A moment hierarchy for Ni₂₄Cu₆ as a gyroelongated hexagonal cupola

Sites 1…13, 15, 17, 19, 21, 23, 25…30 are Ni²⁺ (s = 1); sites 14, 16, 18, 20, 22, 24 are Cu²⁺ (s = 1/2). H = Σ J Sᵢ·Sⱼ over 66 bonds (model values, cm⁻¹):
J = 40 on the path 13–14–…–24, 1–14, 2–14, 3–16, 4–16, 5–18, 6–18, 7–20, 8–20, 9–22, 10–22, 11–24, 12–24, 13–24
J = 10 on the path 1–2–…–13, the path 25–26–…–30, 1–12, 1–13, 1–25, 2–15, 2–25, 3–15, 3–26, 4–17, 4–26, 5–17, 5–27, 6–19, 6–27, 7–19, 7–28, 8–21, 8–28, 9–21, 9–29, 10–23, 10–29, 11–23, 11–30, 12–30, 25–30
It has 1.8×10¹³ states and 12 site symmetries. Enclose its ground-state energy E₀.

Bounds are rounded outwards (lower ones down, upper ones up). Gaps and percentages come from the printed bounds.

Luttinger–Tisza. As a matrix, J + diag(μ) ⪰ 0 for μ = 29.9 on {1…12}, 35.7 on {13,15,17,19,21,23}, 194.7 on {14,16,18,20,22,24} and 35 on {25…30}. Then H + ½Σ μSᵢ² is a sum of squares, and E₀ ≥ −½Σ μ s(s+1) = −½(12×29.9×2 + 6×35.7×2 + 6×194.7×0.75 + 6×35×2) ≥ −1221.08. With s² instead, unentangled states have ⟨H⟩ ≥ −537.53.

Or split H into solvable pieces and their symmetry images, and add up the minima. S(A) sums the spins on the sites A:
  40 S₁₄·S(1,2,13,15) ≥ −40×(1/2)×(4 + 1) = −100 [6 images]
  5 S(1,2,25)² ≥ 0; likewise S(3,4,26)², S(5,6,27)², S(7,8,28)², S(9,10,29)² and S(11,12,30)²
  5 S(1,12,13)² ≥ 0; likewise S(2,3,15)², S(4,5,17)², S(6,7,19)², S(8,9,21)² and S(10,11,23)²
  5 S₂₅·S(26,30) ≥ −5×1×(2 + 1) = −15 [6 images]
Pairs in several pieces get their full J: 2×5 = 10 on 25–26 (and pairs equivalent by symmetry). Subtract the squares' s(s+1) terms, 180×2 = 360. So E₀ ≥ −6×100 − 6×15 − 360 = −1050. Luttinger–Tisza's optimum would make 40 S₁₄·S(1,2,13,15) ≈ −146, below its minimum.

Matrix-product states of spin 0 keeping 10, 30, 100 and 300 multiplets (61 s) certify E₀ ≤ −658.64, −691.26, −707.50 and −711.71. From below, minimize ⟨H⟩ over moments that obey ⟨O†O⟩ ≥ 0 for O in a growing span of operators, and two commutator conditions that any ground state meets. Quadratics are Sᵢ·Sⱼ, Sᵢ×Sⱼ and the symmetric traceless tensors SᵢᵃSⱼᵇ (also with i = j). Gaps are relative to the best trial energy, −711.71:
  the identity and the 30 spins, which is Luttinger–Tisza with the best μ (46 moments, <0.1 s): E₀ ≥ −1219.60, gap 71%
  + quadratics on the 66 bonds (734 moments, 0.7 s): E₀ ≥ −769.70, gap 8.1%
  + ⟨[H, Sᵢ·Sⱼ×Sₖ]⟩ = 0 on connected sites, where it needs no new moments (734 moments, 0.6 s): no gain at this precision
  + ⟨[O†, [H, O]]⟩ ≥ 0 on bonds (740 moments, 1 s): E₀ ≥ −769.01, gap 8.1%
So −25.634 ≤ E₀/30 ≤ −23.723. Entanglement gains at least −537.53 + 711.71 = 174.18 cm⁻¹, and the enclosure's width, 57.3, is 33% of that.

The quadratics gain 449.9 in reaching −769.70. That bound falls to −789.68 (4% of the gain lost) without Sᵢ·Sⱼ, falls to −883.57 (25% of the gain lost) without Sᵢ×Sⱼ and barely changes without the tensors.

Uncertified mean ⟨Sᵢ·Sⱼ⟩ in the last relaxation (trial state in brackets), for 96 of the 435 pairs:
  distance 1: −0.025 (0.227) on 6 pairs like 1–2, −1.442 (−1.468) on 6 pairs like 1–12, −0.097 (−0.090) on 12 pairs like 1–13, −0.438 (−0.410) on 12 pairs like 1–14, −0.957 (−0.956) on 12 pairs like 1–25, −0.571 (−0.517) on 12 pairs like 13–14, −1.174 (−1.115) on 6 pairs like 25–26
  distance 2: −0.126 (−0.238) on 12 pairs like 1–3
  distance 3: −0.130 (−0.191) on 6 pairs like 1–4
  distance 4: 0.062 (0.171) on 12 pairs like 1–5
The pieces' gap of 48% arises as the trial state's unrounded correlations give 40 S₁₄·S(1,2,13,15) ≈ −74 against −100, 5 S(1,2,25)² ≈ 13 against 0, 5 S(1,12,13)² ≈ 14 against 0 and 5 S₂₅·S(26,30) ≈ −11.2 against −15.

With ⟨H⟩ at most the trial energy, quadratics and commutators certify that in any ground state ⟨Sᵢ·Sⱼ⟩, averaged over the 6 pairs like 1–2, is in [−1.46, 1], which leaves its sign open. Likewise S(S+1) ≤ 152.8, so the total spin is at most 11.